A sum of squares for the Majorana–Hubbard model on an infinite stub chain

The γᵢ are Hermitian, with γᵢγⱼ + γⱼγᵢ = 2δᵢⱼ, and both fermion parities are allowed. A string is a Hermitian product such as iγ₁γ₂, and squares to 1. H is the sum of h over all shifts of the site numbers by multiples of 3. Enclose the ground-state energy per cell, e₀, for
  (a) h = iγ₁γ₂ − 2iγ₁γ₃ + iγ₃γ₄ − γ₁γ₂γ₃γ₄
  (b) h = −iγ₁γ₂ − iγ₁γ₃ + 3iγ₃γ₄ + γ₁γ₂γ₄γ₅ + γ₂γ₃γ₅γ₆ + 2γ₃γ₄γ₆γ₇

Bounds are rounded outwards (lower ones down, upper ones up). Unless stated otherwise, percentages come from the rounded numbers as printed.

(a) Giving each term its own lowest eigenvalue, e₀ ≥ −5. The aim is to write the energy as a constant plus squares A†A, whose means cannot be negative. H is unchanged by shifts. Average the ground state over them, and write ≃ between operators that then have equal means. Take
  A₁ = 2 + 2iγ₁γ₂ − 4γ₁γ₂γ₃γ₄ − iγ₁γ₂γ₃γ₅ + 4iγ₁γ₂γ₃γ₆
    A₁†A₁ = 41 + 8iγ₁γ₂ − 16γ₁γ₂γ₃γ₄ + 16iγ₃γ₄ + 8iγ₄γ₅ − 32iγ₄γ₆ ≃ 41 + 16iγ₁γ₂ − 16γ₁γ₂γ₃γ₄ + 16iγ₃γ₄ − 32iγ₁γ₃
Let W = A₁†A₁, and compare it with the energy term by term:
operator | coefficient in W | in 16h
iγ₁γ₂ | 16 | 16
iγ₁γ₃ | −32 | −32
iγ₃γ₄ | 16 | 16
γ₁γ₂γ₃γ₄ | −16 | −16
1 | 41 | 0
So 16h ≃ W − 41. As ⟨W⟩ ≥ 0, e₀ ≥ −41/16 = −2.5625.

For an upper bound, start from the uniform mixture with iγ₁γ₃ = iγ₄γ₆ = 1, repeated every six sites. With c = cos θ and s = sin θ, U = exp(iθG/2) has U†PU = cP + i·sPG if P anticommutes with G. Apply U, with all its repeats, in turn for
  G = iγ₅γ₆, c₁ = 15/17, s₁ = 8/17
  G = iγ₂γ₃, c₂ = 15/17, s₂ = 8/17
  G = iγ₁γ₄, c₃ = 40/41, s₃ = 9/41
Only products of the fixed strings have nonzero means in the starting state, so ⟨iγ₁γ₂⟩ = −s₂c₃ = −320/697, ⟨iγ₁γ₃⟩ = c₂c₃ = 600/697, ⟨iγ₃γ₄⟩ = −c₂s₃ = −135/697, ⟨γ₁γ₂γ₃γ₄⟩ = ⟨iγ₆γ₇⟩ = ⟨γ₄γ₅γ₆γ₇⟩ = 0, ⟨iγ₄γ₅⟩ = −s₁c₃ = −320/697, ⟨iγ₄γ₆⟩ = c₁c₃ = 600/697. The terms of h and of its shift by 3 give e₀ ≤ [−320/697 − 2·(600/697) − 135/697 − 320/697 − 2·(600/697)]/2 = −3175/1394 ≤ −2.2776.

Hence −2.5625 ≤ e₀ ≤ −2.2776, a gap of 13% of the trial energy's depth below the spectrum's mean (at 0). A ring of 18 sites gives −2.407 (uncertified).

(b) Term by term, e₀ ≥ −9. Average as before. Take
  A₁ = 2 + 3iγ₁γ₂ − 12iγ₄γ₅ − 11γ₃γ₅ + 3γ₅γ₆ − 3iγ₂γ₃γ₄γ₆ + iγ₃γ₄γ₆γ₈ − iγ₅γ₆γ₇γ₉
    A₁†A₁ = 298 + 12iγ₁γ₂ − 48iγ₄γ₅ + 72γ₁γ₂γ₄γ₅ + 18γ₁γ₃γ₄γ₆ + 264iγ₃γ₄ − 72iγ₄γ₆ + 72γ₂γ₃γ₅γ₆ − 24γ₃γ₅γ₆γ₈ − 24γ₄γ₆γ₇γ₉ − 6iγ₇γ₉ ≃ 298 − 36iγ₁γ₂ + 72γ₁γ₂γ₄γ₅ − 6γ₁γ₃γ₄γ₆ + 264iγ₃γ₄ − 78iγ₁γ₃ + 72γ₂γ₃γ₅γ₆ − 24γ₃γ₅γ₆γ₈
  A₂ = 8 + 4γ₃γ₄γ₆γ₇ + 4iγ₆γ₇ + γ₄γ₅γ₇γ₈ + γ₅γ₆γ₈γ₉ − 2iγ₇γ₈ − iγ₇γ₉
    A₂² = 103 + 64γ₃γ₄γ₆γ₇ + 64iγ₆γ₇ + 16γ₄γ₅γ₇γ₈ + 16γ₅γ₆γ₈γ₉ − 32iγ₇γ₈ − 16iγ₇γ₉ − 32iγ₃γ₄ + 8γ₃γ₅γ₆γ₈ + 2γ₄γ₆γ₇γ₉ + 4iγ₄γ₅ ≃ 103 + 64γ₃γ₄γ₆γ₇ + 32iγ₃γ₄ + 16γ₁γ₂γ₄γ₅ + 16γ₂γ₃γ₅γ₆ − 28iγ₁γ₂ − 16iγ₁γ₃ + 8γ₃γ₅γ₆γ₈ + 2γ₁γ₃γ₄γ₆
Let W = A₁†A₁ + 3A₂²:
operator | in W | in 120h
iγ₁γ₂ | −36 + 3·(−28) = −120 | −120
iγ₁γ₃ | −78 + 3·(−16) = −126 | −120
iγ₃γ₄ | 264 + 3·32 = 360 | 360
γ₁γ₂γ₄γ₅ | 72 + 3·16 = 120 | 120
γ₂γ₃γ₅γ₆ | 72 + 3·16 = 120 | 120
γ₃γ₄γ₆γ₇ | 3·64 = 192 | 240
γ₁γ₃γ₄γ₆ | −6 + 3·2 = 0 | 0
γ₃γ₅γ₆γ₈ | −24 + 3·8 = 0 | 0
1 | 298 + 3·103 = 607 | 0
So 120h ≃ W − 607 + 6iγ₁γ₃ + 48γ₃γ₄γ₆γ₇. As ⟨W⟩ ≥ 0 and no string's mean exceeds 1 in size, e₀ ≥ (−607 − 6 − 48)/120 = −661/120 ≥ −5.5084.

For an upper bound, start from the uniform mixture with iγ₃γ₄ = −1, repeated every three sites. Apply U, with all its repeats, for
  G = iγ₃γ₅, c₁ = 40/41, s₁ = 9/41
Then ⟨iγ₁γ₂⟩ = s₁ = 9/41, ⟨iγ₁γ₃⟩ = ⟨γ₂γ₃γ₅γ₆⟩ = 0, ⟨iγ₃γ₄⟩ = −c₁ = −40/41, ⟨γ₁γ₂γ₄γ₅⟩ = −s₁² = −81/1681, ⟨γ₃γ₄γ₆γ₇⟩ = −c₁² = −1600/1681. This gives ⟨h⟩ = −9/41 + 3·(−40/41) − 81/1681 + 2·(−1600/1681) = −8570/1681 ≤ −5.0981.

Hence −5.5084 ≤ e₀ ≤ −5.0981, a gap of 8.0% of the trial energy's depth below the spectrum's mean (at 0). A ring of 18 sites gives −5.253. Of the unrounded lower bound's slack in that ring, in shares rounded to add up, the squares in turn hold 42%, 26%, and the leftover terms 32%.